Which excitation classes a density-matrix bound needs: AsH₄⁺ with As–H1 at 2.5 Å, (8e, 8o)

The model geometry is Td, with these bond lengths in Å: each As–H 1.49. From there As–H1 is set to 2.5 Å, the pieces moving rigidly. H is the Coulomb Hamiltonian of 8 electrons in the 8 natural orbitals of a ¹A′ CASSCF/cc-pVDZ solution, with 14 inner orbitals (10 a′, 4 a″) kept full. This finite model is defined by its integrals in double precision, and its lower bounds say nothing about the continuum.

Orbitals (Cs labels; main atomic weights):
1 (a′): σ(As–H); As 4s 61%, H2/H3/H4 1s 34%
2 (a′): σ(As–H2); As 4p 48%, H2 1s 33%
3 (a″): σ(As–H3, As–H4); H3/H4 1s 49%, As 4p 48%
4 (a′): σ(As–H1); As 4p 50%, H1 1s 41%
5 (a′): σ*(As–H1); H1 1s 58%, As 4p 30%
6 (a′): σ*(As–H); H2/H3/H4 1s 54%, As 4s 25%
7 (a′): σ*(As–H2); As 4p 49%, H2 1s 32%
8 (a″): σ*(As–H3, As–H4); As 4p 49%, H3/H4 1s 48%

The determinant Φ with occupations |22220000⟩ lies at −2236.0652 hartree. E is H's lowest singlet eigenvalue, in millihartree (mEh) from there, and −E will be called the correlation energy. If operators are sorted by whether each index is filled or empty in Φ, which classes tighten the lower bound?

Energy bounds are rounded outwards (lower ones down, upper ones up). The gaps and percentages that follow come from the printed numbers.

⟨H⟩ is linear in the one- and two-electron density matrices (the moments), so its minimum under conditions that every state obeys is a lower bound, here certified in interval arithmetic. The minimizing moments are called the optimum. With annihilators a, occupations n = a†a and their total N, ⟨B†B⟩ ≥ 0 for any linear combination B of monomials aa (D), a†a† (Q) or a†a (G). For aaa (T1) or a†aa (T2), the three-electron terms cancel in ⟨B†B + BB†⟩ ≥ 0. The moments are spin-invariant, and obey the sum rules ⟨X(N − 8)⟩ = ⟨XS_z⟩ = 0 for X = 1 or a†a.

Full CI (924 ¹A′ functions) gives a state Ψ with the leading weights |22220000⟩ 0.846, |22202000⟩ 0.114, |20220020⟩ 0.0036, |22020002⟩ 0.0036, |11220110⟩ 0.0028, |12120101⟩ 0.0028 and occupations 1.986, 1.970, 1.970, 1.759, 0.242, 0.029, 0.023, 0.023. Ψ proves E ≤ −106.159 and is numerically exact, so a lower bound's gap to that is its own slack. DQG gives E ≥ −123.95 in 0.2 s, a gap of 17.791 mEh, or 17% of the correlation energy.

Write o for an annihilator on the filled orbitals 1, 2, 3 and 4, and v for one on the empty 5, 6, 7 and 8. The column Φ has ⟨B†B⟩, or ⟨B†B + BB†⟩, in Φ for a monomial B on distinct spin orbitals. Moments are uncertified. Barring one class of monomials from the B of DQG gives:
class | monomials | Φ | E ≥ without it | factor on the gap
oo (D) | C(8,2) = 28 | 1 | −127.1 | ×1.18
ov (D) | 8×8 = 64 | 0 | −127.2 | ×1.18
vv (D) | C(8,2) = 28 | 0 | −127.5 | ×1.20
o†o† (Q) | C(8,2) = 28 | 0 | −130.5 | ×1.37
o†v† (Q) | 8×8 = 64 | 0 | −127.6 | ×1.21
v†v† (Q) | C(8,2) = 28 | 1 | −129.8 | ×1.33
o†o (G) | 8×8 = 64 | 0 | −141.2 | ×1.97
o†v (G) | 8×8 = 64 | 0 | −194.0 | ×4.94
v†o (G) | 8×8 = 64 | 1 | −191.4 | ×4.79
v†v (G) | 8×8 = 64 | 0 | −139.2 | ×1.86

Without vv, the optimum violates D, for example on orbitals 4 [σ(As–H1)], 5 [σ*(As–H1)] and 8 [σ*(As–H3, As–H4)]. Take B₁ = a₄↓a₄↑, B₂ = a₅↓a₅↑ and B₃ = a₈↓a₈↑.
rounded mean of | Ψ | optimum
B₁†B₁ = n₄↑n₄↓ | 0.877 | 0.872
B₂†B₂ = n₅↑n₅↓ | 0.118 | 0.116
B₃†B₃ = n₈↑n₈↓ | 0.005 | 0.010
B₁†B₂ = a†₄↑a†₄↓a₅↓a₅↑ | −0.320 | −0.324
B₁†B₃ = a†₄↑a†₄↓a₈↓a₈↑ | −0.007 | −0.031
B₂†B₃ = a†₅↑a†₅↓a₈↓a₈↑ | 0.003 | −0.012
For B = B₁ + 2B₂ + 2B₃, the last column gives ⟨B†B⟩ = 0.872 + 4×0.116 + 4×0.010 − 4×0.324 − 4×0.031 − 8×0.012 = −0.140, against 0.085 in Ψ.

Without o†o†, the optimum violates Q, for example on orbitals 1 [σ(As–H)], 4 [σ(As–H1)] and 5 [σ*(As–H1)]. Take B₁ = a†₁↑a†₁↓ and B₂ = a†₄↑a†₅↓.
rounded mean of | Ψ | optimum
B₁†B₁ = (1−n₁↑)(1−n₁↓) = 1 − n₁↑ − n₁↓ + n₁↑n₁↓ | 0.002 | 0.011
B₂†B₂ = (1−n₄↑)(1−n₅↓) = 1 − n₄↑ − n₅↓ + n₄↑n₅↓ | 0.002 | 0.001
B₁†B₂ = a₁↓a₁↑a†₄↑a†₅↓ = a†₄↑a†₅↓a₁↓a₁↑ | 0.000 | −0.017
In the last column the cross term's size exceeds the Cauchy–Schwarz limit √(0.011×0.001) = 0.003. For B = B₁ + B₂, ⟨B†B⟩ = 0.011 + 0.001 − 2×0.017 = −0.022, against 0.004 in Ψ.

Without o†v, the optimum violates G, for example on orbitals 1 [σ(As–H)], 4 [σ(As–H1)], 5 [σ*(As–H1)] and 6 [σ*(As–H)]. Take B₁ = a†₅↑a₄↑, B₂ = a†₄↓a₅↓ and B₃ = a†₁↑a₆↑.
rounded mean of | Ψ | optimum
B₁†B₁ = n₄↑(1−n₅↑) = n₄↑ − n₄↑n₅↑ | 0.877 | 0.862
B₂†B₂ = (1−n₄↓)n₅↓ = n₅↓ − n₄↓n₅↓ | 0.119 | 0.127
B₃†B₃ = (1−n₁↑)n₆↑ = n₆↑ − n₁↑n₆↑ | 0.003 | 0.029
B₁†B₂ = a†₄↑a₅↑a†₄↓a₅↓ = a†₄↑a†₄↓a₅↓a₅↑ | −0.320 | −0.326
B₁†B₃ = a†₄↑a₅↑a†₁↑a₆↑ = −a†₁↑a†₄↑a₆↑a₅↑ | 0.002 | 0.145
B₂†B₃ = a†₅↓a₄↓a†₁↑a₆↑ = −a†₁↑a†₅↓a₆↑a₄↓ | −0.001 | 0.016
For B = B₁ + 2B₂ − 2B₃, the last column gives ⟨B†B⟩ = 0.862 + 4×0.127 + 4×0.029 − 4×0.326 − 4×0.145 − 8×0.016 = −0.526, against 0.085 in Ψ.

Now add one three-index class to DQG. An eigenvalue is the least value of a condition's mean square over B with coefficients of norm 1, here at the DQG optimum (– if above −10⁻⁵).
class | monomials | Φ | eigenvalue | E ≥ | gap closed
ooo (T1) | C(8,3) = 56 | 1 | – | −123.95 | 0%
oov (T1) | C(8,2)×8 = 224 | 0 | −0.0061 | −120.86 | 17%
ovv (T1) | 8×C(8,2) = 224 | 0 | −0.0075 | −121.43 | 14%
vvv (T1) | C(8,3) = 56 | 1 | – | −123.95 | 0%
o†oo (T2) | 8×C(8,2) = 224 | 0 | −0.0059 | −123.46 | 2.8%
o†ov (T2) | 8×8×8 = 512 | 0 | −0.0067 | −121.39 | 14%
o†vv (T2) | 8×C(8,2) = 224 | 1 | – | −123.95 | 0%
v†oo (T2) | 8×C(8,2) = 224 | 1 | – | −123.95 | 0%
v†ov (T2) | 8×8×8 = 512 | 0 | −0.0059 | −120.63 | 19%
v†vv (T2) | 8×C(8,2) = 224 | 0 | −0.0047 | −123.59 | 2.0%

Within v†ov, the DQG optimum violates T2, for example on orbitals 1 [σ(As–H)], 5 [σ*(As–H1)] and 6 [σ*(As–H)]. Take B₁ = a†₅↓a₆↑a₁↓ and B₂ = a†₅↓a₅↑a₁↓ (braces are anticommutators).
rounded mean of | Ψ | DQG
{B₁†, B₁} = n₁↓(1−n₅↓)n₆↑ + (1−n₁↓)n₅↓(1−n₆↑) = n₅↓ − n₁↓n₅↓ + n₁↓n₆↑ − n₅↓n₆↑ | 0.0108 | 0.0042
{B₂†, B₂} = n₁↓n₅↑(1−n₅↓) + (1−n₁↓)(1−n₅↑)n₅↓ | 0.0030 | 0.0019
{B₁†, B₂} = [n₁↓(1−n₅↓) − (1−n₁↓)n₅↓]a†₆↑a₅↑ = (n₁↓ − n₅↓)a†₆↑a₅↑ | 0.0027 | 0.0054
In the last column the cross term's size exceeds the Cauchy–Schwarz limit √(0.0042×0.0019) = 0.0028. For B = B₁ − B₂, ⟨B†B + BB†⟩ = 0.0042 + 0.0019 − 2×0.0054 = −0.0047, against 0.0084 in Ψ. Alone, this 2×2 block gives E ≥ −123.84, closing 0.6% of the gap.

Two classes in the same B also bring their cross terms. The best six of the 21 pairs within T1 or T2:
pair | their separate shares | E ≥ | gap closed
o†vv with v†ov | 0% and 19% | −114.33 | 54%
oov with vvv | 17% and 0% | −114.96 | 51%
ooo with ovv | 0% and 14% | −115.48 | 48%
o†ov with v†oo | 14% and 0% | −115.75 | 46%
oov with ovv | 17% and 14% | −118.76 | 29%
o†ov with v†ov | 14% and 19% | −118.81 | 29%

Across o†vv and v†ov, the DQG optimum violates T2, for example on orbitals 1 [σ(As–H)], 4 [σ(As–H1)], 5 [σ*(As–H1)] and 6 [σ*(As–H)]. Take B₁ = a†₁↑a₆↑a₅↑ and B₂ = a†₆↓a₅↑a₄↓.
rounded mean of | Ψ | DQG
{B₁†, B₁} = (1−n₁↑)n₅↑n₆↑ + n₁↑(1−n₅↑)(1−n₆↑) = n₁↑ − n₁↑n₅↑ − n₁↑n₆↑ + n₅↑n₆↑ | 0.8641 | 0.8752
{B₂†, B₂} = n₄↓n₅↑(1−n₆↓) + (1−n₄↓)(1−n₅↑)n₆↓ | 0.0027 | 0.0001
{B₁†, B₂} = −[n₅↑ + (1−n₅↑)]a†₆↑a†₆↓a₄↓a₁↑ = −a†₆↑a†₆↓a₄↓a₁↑ | 0.0163 | 0.0501
In the last column the cross term's size exceeds the Cauchy–Schwarz limit √(0.8752×0.0001) = 0.0094. For B = B₁ − 11B₂, ⟨B†B + BB†⟩ = 0.8752 + 121×0.0001 − 22×0.0501 = −0.2149, against 0.8322 in Ψ. Alone, this 2×2 block gives E ≥ −123.84, closing 0.6% of the gap.

Across oov and vvv, the DQG optimum violates T1, for example on orbitals 1 [σ(As–H)], 4 [σ(As–H1)], 5 [σ*(As–H1)] and 6 [σ*(As–H)]. Take B₁ = a₆↓a₆↑a₅↑ and B₂ = a₅↑a₄↓a₁↑.
rounded mean of | Ψ | DQG
{B₁†, B₁} = n₅↑n₆↑n₆↓ + (1−n₅↑)(1−n₆↑)(1−n₆↓) = 1 − n₅↑ − n₆↑ − n₆↓ + n₅↑n₆↑ + n₅↑n₆↓ + n₆↑n₆↓ | 0.8606 | 0.8771
{B₂†, B₂} = n₁↑n₄↓n₅↑ + (1−n₁↑)(1−n₄↓)(1−n₅↑) | 0.0022 | 0.0014
{B₁†, B₂} = [n₅↑ + (1−n₅↑)]a†₆↑a†₆↓a₄↓a₁↑ = a†₆↑a†₆↓a₄↓a₁↑ | −0.0163 | −0.0501
In the last column the cross term's size exceeds the Cauchy–Schwarz limit √(0.8771×0.0014) = 0.0350. For B = B₁ + 13B₂, ⟨B†B + BB†⟩ = 0.8771 + 169×0.0014 − 26×0.0501 = −0.1889, against 0.8086 in Ψ. Alone, this 2×2 block gives E ≥ −123.90, closing 0.3% of the gap.

From the best pair, classes are added according to the eigenvalue that they expose at the last optimum.
added | eigenvalue | spin-adapted operators | E ≥ | gap over −E | DQG gap closed | seconds
o†vv, v†ov | −0.013 | 280 | −114.33 | 7.7% | 54% | 0.4
o†oo | −0.0047 | 368 | −111.04 | 4.6% | 73% | 0.6
o†ov | −0.0034 | 560 | −108.23 | 2.0% | 88% | 1.7
v†vv | −0.00057 | 648 | −107.342 | 1.1% | 93% | 2.5
v†oo | −0.00024 | 736 | −106.408 | 0.23% | 99% | 3.2
ooo, oov, ovv, vvv | not calculated | 960 | −106.407 | 0.23% | 99% | 3.6

With 29% of the operators, o†vv and v†ov bring 55% of what all of T1 and T2 bring.